A one-dimensional cluster A₂BC with contact forces

The real line holds two bosons A of mass 3, one particle B of mass 1 and one particle C of mass 1. H = Σpᵢ²/2mᵢ + Σgᵢⱼδ(xᵢ − xⱼ) over six pairs (ħ = 1), where g(AA) = 0, g(AB) = −4, g(AC) = −1 and g(BC) = 2. Is A₂BC stable, and where is the bottom E of its spectrum?

Decimal bounds are rounded outwards (lower ones down, upper ones up). Percentages come from the printed bounds.

A pair of reduced mass μ has the cusp exp(−κ|x|), with κ = −μg: κ(AA) = 0 × 3/2 = 0, κ(AB) = 4 × 3/4 = 3, κ(AC) = 1 × 3/4 = 3/4 and κ(BC) = −2 × 1/2 = −1. So AB is bound at −½ × 3 × 4 = −6 and AC is bound at −½ × 3/4 × 1 = −3/8.

Hall–Post: the internal kinetic energy is the sum of the pairs' relative ones with weights (mᵢ + mⱼ)/8, and each weight divides that pair's energy. Dropping the BC repulsion leaves E ≥ −2 × 6/(1/2) − 2 × (3/8)/(1/2) = −51/2 = −25.5000.

Barta: E is at least the least Hψ/ψ of any positive ψ. The product ψ of the six cusps cancels every δ, and decays in each gap at the rate a = Σκ of the pairs spanning it. With vᵢ = −∂ᵢ ln ψ/mᵢ, the six orderings up to reflection have
ordering | a | v | Hψ/ψ = −Σ½mv² | probability
AABC | 15/4, 15/2, 1/2 | −5/4, −5/4, 7, 1/2 | −75/32 − 75/32 − 49/2 − 1/8 = −469/16 | 55/358
AACB | 15/4, 15/2, 5 | −5/4, −5/4, 5/2, 5 | −75/32 − 75/32 − 25/8 − 25/2 = −325/16 | 11/716
ABAC | 15/4, 11/4, 1/2 | −5/4, 1, 3/4, 1/2 | −75/32 − 1/2 − 27/32 − 1/8 = −61/16 | 75/179
ABCA | 15/4, 11/4, 15/4 | −5/4, 1, −1, 5/4 | −75/32 − 1/2 − 1/2 − 75/32 = −91/16 | 10/179
ACAB | 15/4, 11/4, 5 | −5/4, 1, −3/4, 5 | −75/32 − 1/2 − 27/32 − 25/2 = −259/16 | 15/358
BAAC | 5, 11/4, 1/2 | −5, 3/4, 3/4, 1/2 | −25/2 − 27/32 − 27/32 − 1/8 = −229/16 | 225/716
The least value, in AABC, proves E ≥ −469/16 = −29.3125. The probabilities go as 1/Πa, and averaging gives E ≤ −8525/716 ≤ −11.9064.

The v need not be a gradient. Squaring ∂ᵢ + mᵢvᵢ proves E ≥ −max Σ½mv² whenever the separation speeds of two neighbours, before and after their exchange, add up to at least −2g: 0 for AA, 8 for AB, 2 for AC and −4 for BC. The optimum rounds to this, with v reversed and negated in mirror images.
ordering | v | Σ½mv²
AABC | −0.85, −0.85, 4.97, 0.11 | 14.524
AACB | −1.09, −1.09, 2.85, 3.71 | 14.5076
ABAC | −2.26, −0.07, 2.11, 0.56 | 14.4988
ABCA | −2.01, 0.67, −1.33, 2.22 | 14.56165
ACAB | −1.25, 1.24, −0.7, 4.62 | 14.51975
BAAC | −5.02, 0.79, 0.79, 0.3 | 14.5175
In BAAC, for instance, BA has 5.81 + 2.19 = 8 with ABAC, AA has 2 × 0 = 0 and AC has −0.49 + 2.49 = 2 with BACA. Hence E ≥ −14.56165.

For an upper bound, let the rate in a gap depend freely on the two groups that it separates: a = 4.3 for A–ABC, 5.4 for B–A₂C, 0.01 for C–A₂B, 5.4 for A₂–BC and 4.3 for AB–AC.
ordering | probability, rounded to sum to 1 | v | Σ½mv² | contacts Σga
AABC | 0.3065 | −43/30, −11/30, 5.39, 0.01 | 17.81 | −21.6 + 0.02 = −21.58
AACB | 0.0005 | −43/30, −11/30, 0, 5.4 | 17.86 | −5.4 + 10.8 = 5.4
ABAC | 0.3849 | −43/30, 0, 1.43, 0.01 | 6.149 | −17.2 − 17.2 − 0.01 = −34.41
ABCA | 0.0009 | −43/30, 0, 0, 43/30 | 6.163 | −17.2 + 8.6 − 4.3 = −12.9
ACAB | 0.0007 | −43/30, 0, −11/30, 5.4 | 17.86 | −4.3 − 4.3 − 21.6 = −30.2
BAAC | 0.3065 | −5.4, 11/30, 1.43, 0.01 | 17.85 | −21.6 − 0.01 = −21.61
The unrounded entries give E ≤ −13.1867, and sums of 3, 8 and 24 such functions, with identical particles told apart and then symmetrized, give −13.4391, −13.4798 and −13.5234 (1.1 s).

Against E ≤ −13.5234, relative gaps are 89% for Hall–Post, 117% for Barta and 7.3% for the unrounded v, whose bound is −14.5159 (10 ms). Dropping the BC repulsion lowers that to −15.716.

The same bound on the fragments gives thresholds of at least −14.4454 for C + A₂B, −51/8 for AB + AC, at least −6.0001 for A + ABC, at least −0.9029 for B + A₂C and 0 for A₂ + BC. The upper bound is not below the value for C + A₂B, so stability is left open.